Which of P, Q, G, T1 and T2 are needed: 8 electrons in 6 orbitals of formaldehyde oxide with the three bonds at C each 8° out of plane

Formaldehyde oxide (CH₂O₂, SMILES C=[O+][O-], with its heavy atoms numbered from the left), with the three bonds at C each 8° out of plane. Bond lengths in Å: C–O2 1.25; C–H5 1.08. We keep 8 electrons in 6 delocalized RHF/6-31G orbitals, named by their main parts, and freeze the other 16. Filled in the mean field: 1 = σ(C–H5), 2 = π(C–O2) + p′(O3), 3 = p(O3), 4 = π(C–O2) − p′(O3). Empty: 5 = π*(C–O2), 6 = σ*(C–H5).

H = Σ h_pq E_pq + ½ Σ (pq|rs)(E_pq E_rs − δ_qr E_ps), where E_pq = a_p†a_q + b_p†b_q, and a and b annihilate up and down electrons. Our bounds are for this finite model, defined by these rounded integrals, with h_pq = h_qp, (pq|rs) = (qp|rs) = (rs|pq) and all others zero. Repulsion integrals under 10 were replaced by their mean field. All energies are in millihartree.
h11 = −3021, h22 = −3394, h33 = −3533, h44 = −3296, h55 = −2831, h66 = −2093, h12 = 18, h13 = −33, h15 = −1, h16 = −262, h24 = 196, h25 = 89, h26 = −10, h36 = 39, h45 = 251, h56 = 9
(11|11) = 702, (11|22) = 310, (11|33) = 192, (11|44) = 265, (11|55) = 425, (11|66) = 643, (22|22) = 561, (22|33) = 397, (22|44) = 413, (22|55) = 473, (22|66) = 306, (33|33) = 776, (33|44) = 574, (33|55) = 317, (33|66) = 194, (44|44) = 546, (44|55) = 373, (44|66) = 261, (55|55) = 512, (55|66) = 412, (66|66) = 643
(14|14) = 11, (15|15) = 32, (16|16) = 157, (24|24) = 99, (25|25) = 123, (34|34) = 28, (45|45) = 104, (56|56) = 21
(11|12) = 19, (11|13) = −26, (11|15) = −11, (11|16) = 14, (11|24) = 79, (11|25) = 46, (11|36) = 10, (11|45) = 105, (11|56) = 15, (22|12) = −15, (22|15) = 12, (22|16) = 53, (22|24) = 34, (22|25) = −124, (22|26) = 10, (22|45) = −49, (22|56) = −14, (33|12) = −11, (33|13) = 28, (33|16) = 25, (33|24) = −150, (33|36) = −26, (33|45) = −145, (44|13) = 15, (44|16) = 46, (44|24) = −102, (44|25) = 15, (44|36) = −17, (44|45) = −95, (55|15) = 14, (55|16) = 92, (55|24) = 69, (55|25) = −31, (55|45) = 44, (66|12) = 15, (66|13) = −24, (66|15) = −14, (66|16) = −15, (66|24) = 74, (66|25) = 41, (66|36) = 11, (66|45) = 97, (66|56) = 13
(12|15) = 12, (12|25) = 13, (12|45) = 11, (12|56) = 11, (13|24) = −10, (13|45) = −11, (14|15) = 18, (14|56) = 12, (15|16) = 12, (15|26) = 10, (15|46) = 11, (15|56) = 19, (16|24) = 21, (16|25) = 20, (16|36) = −10, (16|45) = 32, (16|56) = −13, (23|34) = −14, (24|25) = −29, (24|45) = 75, (25|45) = 48, (34|35) = −10, (46|56) = 11

We want the energy E of the lowest singlet to within 0.3. In which order should the standard conditions be added, and which make others redundant? The variational 2-RDM (two-electron reduced density matrix) lower bound, or bootstrap, is a semidefinite program. Its unknowns are the one- and two-body moments (expectation values), and it minimizes ⟨H⟩ under conditions that the true state meets. The moments that it finds, the minimizer, need not be those of any state. They can be taken real, and averaged over spin rotations. They obey the sum rules ⟨N⟩ = 8, ⟨E_pq N⟩ = 8⟨E_pq⟩ and ⟨S²⟩ = 0, with ⟨b_p†a_q S₊⟩ = 0 since S₊ = Σ a_p†b_p annihilates a singlet. The usual conditions are ⟨O†O⟩ ≥ 0 for every O that removes two electrons (the P condition), adds two (Q) or moves one (G), and each splits into a singlet and a triplet block by the spin of O. We start with Q alone. We leave aside doublet T2, which is by far the largest block. At each step we try several further conditions, and keep the cheapest that meets the target, or else the cheapest that gains at least two thirds as much as the best.

For orbital 1, say, α1 = a1†a1, β1 = b1†b1, α1′ = 1 − α1, n1 = E11, m1 = 2 − n1, S1 is its spin, and z1, s1 and d1 project on zero, single and double occupation. A configuration lists the number of electrons in each orbital. The upper bound comes from a trial state, here the lowest singlet eigenvector, at −15636.478. Its main configurations, with their weights rounded down, are 222200 91.9%, 222020 3.3%, 212120 1.8%, 202220 1.2%, 022202 0.68%, 222110 0.55%. Numbers are computed in floating point unless they are called proved. Proved bounds are rounded outwards. Unproved energies and gains can be off by 1 in their last digit, as we round them so that they add up. Working uses the printed numbers, an expectation value given without working uses the unrounded moments, and a 0 may be a small number rounded.

Step 1. Q alone gives −15969.470, which leaves a gap of 332.992. We show a few of the moments, rounded, in units of 10⁻³. We mostly pick ones that differ a lot from the trial state's, or that a test below depends on.
moment | meaning | trial state | minimizer
d5 | π*(C–O2) doubly occupied | 65 | −803
d6 | σ*(C–H5) doubly occupied | 8 | −966
n5n6 | electrons in π*(C–O2) times electrons in σ*(C–H5) | 5 | 1803
S4·S6 | spin correlation of orbital 4 and σ*(C–H5) | 0 | −94
S5·S6 | spin correlation of π*(C–O2) and σ*(C–H5) | −2 | −1335
E52 | an electron from orbital 2 to π*(C–O2) | 10 | 299
E54 | an electron from orbital 4 to π*(C–O2) | 80 | 460
Against the trial state, the minimizer changes the terms of H that move no electrons by −291.12. Among the others, it saves most on moving an electron from orbital 4 to π*(C–O2) (−52.86), then an electron from orbital 2 to π*(C–O2) (−44.82), then an electron from σ(C–H5) to σ*(C–H5) (−40.05).

To find the numbered tests, we scan thousands of simple inequalities at the minimizer, and pick a few that it breaks, favouring short ones with a large estimated gain.

(1) This tests a diagonal element of P on σ*(C–H5), with u = a6b6.
⟨u†u⟩ = ⟨α6β6⟩ = ⟨d6⟩ = −966, which is impossible. The trial state gives 7.6.

Erdahl's T1 condition is ⟨O†O + OO†⟩ ≥ 0 for any sum O of products of three annihilators. The three-body terms cancel. T2 is like T1, but for products of a creator followed by two annihilators. Doublet or quartet limits O to that spin.
A condition's cost is its number of Lagrange multipliers: one for an equation or inequality, and r(r + 1)/2 for each spin block with r rows, which makes 2034 for P, Q and G. Its least eigenvalue is that of its matrix at the current minimizer, in the moments' units, with a row for each distinct product of operators. Its gain is the rise in the bound when we add it and solve again.
condition | cost | least eigenvalue | gain
singlet P | 231 | −981 | 302.951
triplet P | 120 | 0 | 0.000
singlet G | 666 | −1981 | 327.387
triplet G | 666 | −991 | 305.390
doublet T1 | 2485 | −991 | 330.478
quartet T1 | 210 | 0 | 0.000
quartet T2 | 4095 | −991 | 328.219
We keep singlet P, and the gap falls to 30.041.

Step 2.
moment | meaning | trial state | minimizer
m2 | holes in orbital 2 | 45 | 38
m1n5 | holes in σ(C–H5) times electrons in π*(C–O2) | 7 | 96
n5n6 | electrons in π*(C–O2) times electrons in σ*(C–H5) | 5 | 91
E61² | a pair from σ(C–H5) to σ*(C–H5) | −172 | −323
E61E54 | electrons from σ(C–H5) to σ*(C–H5) and from orbital 4 to π*(C–O2) | −56 | −531
With K = n5 + n6 electrons excited, ⟨K(K − 1)⟩/⟨K⟩ would be 1 for double excitations alone. It is 0.99 in the trial state and 1.94 in the minimizer, whose excitations come in larger bunches.

(2) X = α2′ + α4′ − β2′ takes integer values, so X(X − 1) ≥ 0.
⟨½X(X − 1)⟩ = ⟨β2′ − α2′β2′ + α2′α4′ − β2′α4′⟩ = 19 − 15 + 0 − 9 = −5, which is impossible. The trial state gives 0.5.

(3) This tests the amplitude for moving two electrons from σ(C–H5) and orbital 4 to π*(C–O2) and σ*(C–H5) with the T1 operators u = a1a5b6, v = b1a5a6 and w = a1b1a4, writing (u,v) for ⟨u†v + vu†⟩.
(u,u) = ⟨α1α5β6 + α1′α5′β6′⟩ = ⟨½ m1 − ¼ m1n5 − ¼ m1n6 + ¼ n5n6 + ⅓ S1·S5 − ⅓ S1·S6 − ⅓ S5·S6⟩ = ½(50) − ¼(96) − ¼(99) + ¼(91) + ⅓(0) − ⅓(0) − ⅓(4) ≈ −2.3, which is already impossible
(v,v) = ⟨β1α5α6 + β1′α5′α6′⟩ = ⟨½ m1 − ¼ m1n5 − ¼ m1n6 + ¼ n5n6 − ⅓ S1·S5 − ⅓ S1·S6 + ⅓ S5·S6⟩ = ½(50) − ¼(96) − ¼(99) + ¼(91) − ⅓(0) − ⅓(0) + ⅓(4) ≈ 0.3
(w,w) = ⟨α1β1α4 + α1′β1′α4′⟩ = ⟨1 − m1 − ½ m4 + z1 + ½ m1m4⟩ = 1000 − 50 − ½(105) + 28 + ½(78) = 964.5
(u,v) = ⟨−a1†b6†b1a6⟩ = ⟨⅔ S1·S6⟩ = ⅔(0) = 0
(u,w) = ⟨−a5†b6†b1a4⟩ = ⟨−⅙ E51E64 − ⅓ E61E54⟩ = −⅙(301) − ⅓(−531) ≈ 127
(v,w) = ⟨−a5†a6†a4a1⟩ = ⟨−⅙ E51E64 + ⅙ E61E54⟩ = −⅙(301) + ⅙(−531) ≈ −139
For O = 5u − 5v − w, (O,O) = 25(−2.3) + 25(0.3) + 964.5 − 50(0) − 10(127) + 10(−139) = −1745.5, which is impossible. The trial state gives 722.

condition | cost | least eigenvalue | gain
triplet P | 120 | 0.08 | 0.000
singlet G | 666 | −183 | 25.058
triplet G | 666 | −10 | 2.467
doublet T1 | 2485 | −85 | 27.892
quartet T1 | 210 | 0 | 0.000
quartet T2 | 4095 | −85 | 29.405
The last addition has cut the gain of triplet G from 305.390 to 2.467. We keep singlet G, and the gap falls to 4.983.

Step 3. The unit is now 10⁻⁴.
moment | meaning | trial state | minimizer
d6 | σ*(C–H5) doubly occupied | 76 | 117
z1 | σ(C–H5) empty | 80 | 118
m1n5 | holes in σ(C–H5) times electrons in π*(C–O2) | 66 | 386
n5n6 | electrons in π*(C–O2) times electrons in σ*(C–H5) | 52 | 389
E61² | a pair from σ(C–H5) to σ*(C–H5) | −1721 | −2051
⟨K(K − 1)⟩/⟨K⟩ is 1.43, against 0.99 in the trial state.

(4) The spin of σ(C–H5) can't pair fully with orbitals 2 and 4 at once. They have spin j ≤ 1, and its product with a spin ½ is at least −(j + 1)/2. So S1·(S2 + S4) ≥ −s1.
⟨s1 + S1·S2 + S1·S4⟩ = 1 + (−3) + (−15) = −17, which is impossible. The trial state gives 9.8.

(5) This tests the amplitude for moving two electrons from σ(C–H5) and orbital 4 to π*(C–O2) and σ*(C–H5) with the T2 operators u = b6†b4a6, v = b6†b2a6 and w = a1†a5a6.
(u,u) = ⟨β4α6β6′ + β4′α6′β6⟩ = ⟨½ n6 − d6 − ⅔ S4·S6⟩ = −9, which is already impossible
(v,v) = ⟨β2α6β6′ + β2′α6′β6⟩ = ⟨½ n6 − d6 − ⅔ S2·S6⟩ = −2, which is already impossible
(w,w) = ⟨α1′α5α6 + α1α5′α6′⟩ = ⟨1 − ½ m1 − ½ n5 − ½ n6 + ¼ m1n5 + ¼ m1n6 + ¼ n5n6 − ⅓ S1·S5 − ⅓ S1·S6 + ⅓ S5·S6⟩ = 9366
(u,v) = ⟨b4†b2α6 − b4†b2β6⟩ = ⟨⅙ E42n6 + ⅓ E62E46⟩ = −7
(u,w) = ⟨a5†b6†b4a1⟩ = ⟨⅓ E51E64 + ⅙ E61E54⟩ = −440
(v,w) = ⟨a5†b6†b2a1⟩ = ⟨⅓ E51E62 + ⅙ E61E52⟩ = −354
For O = 16u + 12v + w, (O,O) = 256(−9) + 144(−2) + 9366 + 384(−7) + 32(−440) + 24(−354) = −18490, which is impossible. The trial state gives 5467.

condition | cost | least eigenvalue | gain
triplet P | 120 | 0.42 | 0.000
triplet G | 666 | −169 | 2.432
doublet T1 | 2485 | −172 | 4.605
quartet T1 | 210 | 0 | 0.000
quartet T2 | 4095 | −175 | 4.881
We keep quartet T2, and the gap falls to 0.102.

That meets the target. Have later blocks made earlier ones redundant? We try without each, as long as one of P, Q and G stays whole to keep the moments bounded.
without | cost saved | gap
singlet P | 231 | 0.207
singlet G | 666 | 0.636
quartet T2 | 4095 | 4.983
We drop singlet P, the most costly that the target can spare.

without | cost saved | gap
singlet G | 666 | 4.773
quartet T2 | 4095 | 5.605
The target needs each of these.

T2′ extends T2 by letting each of its two squares add its own single annihilators, on any of the same orbitals, to O.
We are left with singlet Q, triplet Q, singlet G and quartet T2, which cost 5112 and leave 0.207. For comparison, P, Q and G leave 2.551, and all nine blocks leave 0.093. Adding all of T2′ to those, at a cost of 30201, would leave 0.011.

For the conditions that we kept, the Lagrange multipliers write H as a constant plus terms with nonnegative expectation values (a sum-of-squares certificate, too long to print). Rounding them and the trial state, checking in exact arithmetic and rounding the result outwards proves −15636.686 ≤ E ≤ −15636.477.
Evaluating the certificate in the trial state shows where the remaining gap is, rounded so as to add up: 0.039 in singlet Q, 0.019 in triplet Q, 0.097 in singlet G and 0.052 in quartet T2.